Cutting a C₁₈H₁₄ anion with three hexagons into fragments: lower bounds in the Hubbard model

The neutral parent is C₁₈H₁₄, with the SMILES C(=Cc1ccc2ccccc2c1)c1ccccc1. Its 18 carbons, numbered in that order, have one π orbital each, and the 20 bonds are 1–2–…–12, 13–14–15–16–17–18, 1–13, 3–12, 6–11 and 13–18. The Hamiltonian is H = −t Σ hᵢⱼ + U Σ nᵢ↑nᵢ↓, where hᵢⱼ = Σσ (c†ᵢσ cⱼσ + h.c.) hops along a bond. Here t = 1 and U = 12, so energies are in units of t.

We bound E₀, the lowest energy of this finite lattice model with 19 π electrons, using interacting pieces of at most six atoms.

Bounds are rounded outwards (lower ones down, upper ones up). Gaps and percentages come from the printed numbers.

From above, the best determinant found gives 7.542 and a matrix-product state of bond dimension 200 gives E₀ ≤ 5.684, with a hopping energy of −10.2. For a lower bound, put xᵢ = nᵢ − 1 and qᵢ = xᵢ²/2. Since Σxᵢ = 1, the on-site terms equal 12Σqᵢ + 6, and any multiple μ(Σxᵢ − 1) can be subtracted. If H is cut into pieces, E₀ is at least the sum of their lowest eigenvalues, each taken over all electron numbers N and spins S (Anderson's bound).

Start with the stars (an atom and its neighbours). Each term is shared equally among those of the 18 pieces that contain it. Here μ = 4.2, which leaves a constant of 10.2. Like pieces share a row.

piece | how many | N, S | energy ≥
−0.5(h₁₂ + h₂₃) + 4(q₁ + q₂) + 3q₃ − 1.4(x₁ + x₂) − 1.05x₃ | 8 | 3, 1/2 | −0.3792
−0.5(h₁,₁₃ + h₁₃,₁₄ + h₁₃,₁₈) + 4(q₁ + q₁₄ + q₁₈) + 3q₁₃ − 1.4(x₁ + x₁₄ + x₁₈) − 1.05x₁₃ | 2 | 5, 1/2 | −0.5331
−0.5(h₃,₁₂ + h₁₁,₁₂) + 3(q₃ + q₁₁) + 4q₁₂ − 1.05(x₃ + x₁₁) − 1.4x₁₂ | 1 | 3, 1/2 | −0.4028
−0.5(h₅₆ + h₆₇ + h₆,₁₁) + 4(q₅ + q₇) + 3(q₆ + q₁₁) − 1.4(x₅ + x₇) − 1.05(x₆ + x₁₁) | 2 | 5, 1/2 | −0.5857
−0.5(h₇₈ + h₈₉) + 4(q₇ + q₈ + q₉) − 1.4(x₇ + x₈ + x₉) | 5 | 3, 1/2 | −0.3539

So E₀ ≥ 10.2 − 8×0.3792 − 2×0.5331 − 0.4028 − 2×0.5857 − 5×0.3539 = 2.7565. The pieces' ground states disagree: ⟨h₅₆⟩ is 0.74 in {5, 6, 7, 11} but 0.80 in {4, 5, 6} (the symmetry-averaged trial state has 0.45), and ⟨q₃⟩ is 0.027 in {3, 11, 12} but 0.228 in {2, 3, 4, 12} (the trial state has 0.084). Moving a little of a term to the piece where it contributes the higher energy raises the sum.

The next table tunes the shares, then adds a free-electron piece that spans the whole graph (its minimum is −Σ|one-electron levels|), and then lets overlapping pieces trade terms Sᵢ·Sⱼ, xᵢxⱼ and longer hops that cancel in the sum. Each entry has its own tuned μ. A linking piece is a bond that those rings miss, with its neighbours if that makes at most six.

pieces | how many | atoms in each | equal | tuned | free piece | trades | gap/hopping energy | seconds
bonds | 20 | 2 | −2.24 | −2.21 | −2.06 | −2.06 | 76% | 1.9
stars | 18 | 3–4 | 2.75 | 3.67 | 3.67 | 3.69 | 20% | 3.8
connected triples | 26 | 3 | 2.15 | 2.83 | 2.83 | 2.85 | 28% | 4.4
hexagons with linking pieces | 6 | 4–6 | 4.11 | 4.73 | 4.73 | 4.78 | 8.9% | 15
connected sets of four | 37 | 4 | 2.67 | 4.03 | 4.03 | 4.14 | 15% | 28
bonds with all their neighbours | 20 | 4–6 | 3.25 | 4.36 | 4.36 | 4.45 | 12% | 26

For the hexagons with linking pieces, the three steps remove 39%, 0% and 3% of the equal shares' gap.

Here is a whole certificate on the hexagons with linking pieces, with the shares from the column “tuned” rounded. Here μ = 4.3, which leaves a constant of 10.3. A piece's slack is its mean in the trial state less its bound.

piece | copies | N, S | energy ≥ | slack
−0.35(h₁₂ + h₃,₁₂) − 0.85h₂₃ − 0.4h₃₄ + 2q₁ + 7.3q₂ + 6.6q₃ + 2.55q₄ + 1.55q₁₂ − 0.75x₁ − 2.55x₂ − 2.35x₃ − 0.95x₄ − 0.55x₁₂ | 1 | 6, 0 | −0.588 | 0.149
−0.25h₁₂ − 0.15(h₁,₁₃ + h₂₃) + 2.3q₁ + 2.35q₂ + 0.85q₃ + 0.7q₁₃ − 0.75x₁ − 0.8x₂ − 0.35x₃ − 0.3x₁₃ | 1 | 5, 1/2 | −0.175 | 0.050
−0.4(h₁₂ + h₁₃,₁₄ + h₁₃,₁₈) − 0.85h₁,₁₃ + 7.7q₁ + 2.35q₂ + 6.95q₁₃ + 2.25(q₁₄ + q₁₈) − 2.8x₁ − 0.95x₂ − 2.3x₁₃ − 0.8(x₁₄ + x₁₈) | 1 | 6, 1 | −0.587 | 0.157
−0.6h₃₄ − 0.65h₃,₁₂ − (h₄₅ + h₅₆ + h₁₁,₁₂) − 0.5h₆,₁₁ + 4.55q₃ + 9.45q₄ + 12q₅ + 6q₆ + 6.2q₁₁ + 10.45q₁₂ − 1.6x₃ − 3.35x₄ − 4.3x₅ − 2x₆ − 2.15x₁₁ − 3.75x₁₂ | 1 | 6, 0 | −1.420 | 0.301
−(h₆₇ + h₇₈ + h₈₉ + h₉,₁₀ + h₁₀,₁₁) − 0.5h₆,₁₁ + 6q₆ + 12(q₇ + q₈ + q₉ + q₁₀) + 5.8q₁₁ − 2.3x₆ − 4.3(x₇ + x₈ + x₉ + x₁₀) − 2.15x₁₁ | 1 | 7, 1/2 | −1.543 | 0.258
−0.6(h₁₃,₁₄ + h₁₃,₁₈) − (h₁₄,₁₅ + h₁₅,₁₆ + h₁₆,₁₇ + h₁₇,₁₈) + 4.35q₁₃ + 9.75(q₁₄ + q₁₈) + 12(q₁₅ + q₁₆ + q₁₇) − 1.7x₁₃ − 3.5(x₁₄ + x₁₈) − 4.3(x₁₅ + x₁₆ + x₁₇) | 1 | 7, 1/2 | −1.313 | 0.094

So E₀ ≥ 10.3 − 0.588 − 0.175 − 0.587 − 1.420 − 1.543 − 1.313 = 4.674. The slacks add up to 1.009, which is this certificate's gap up to rounding, and 30% of that lies in the piece on {3, 4, 5, 6, 11, 12}. The best entry in the table of all the cuts gives 4.78 ≤ E₀ ≤ 5.684.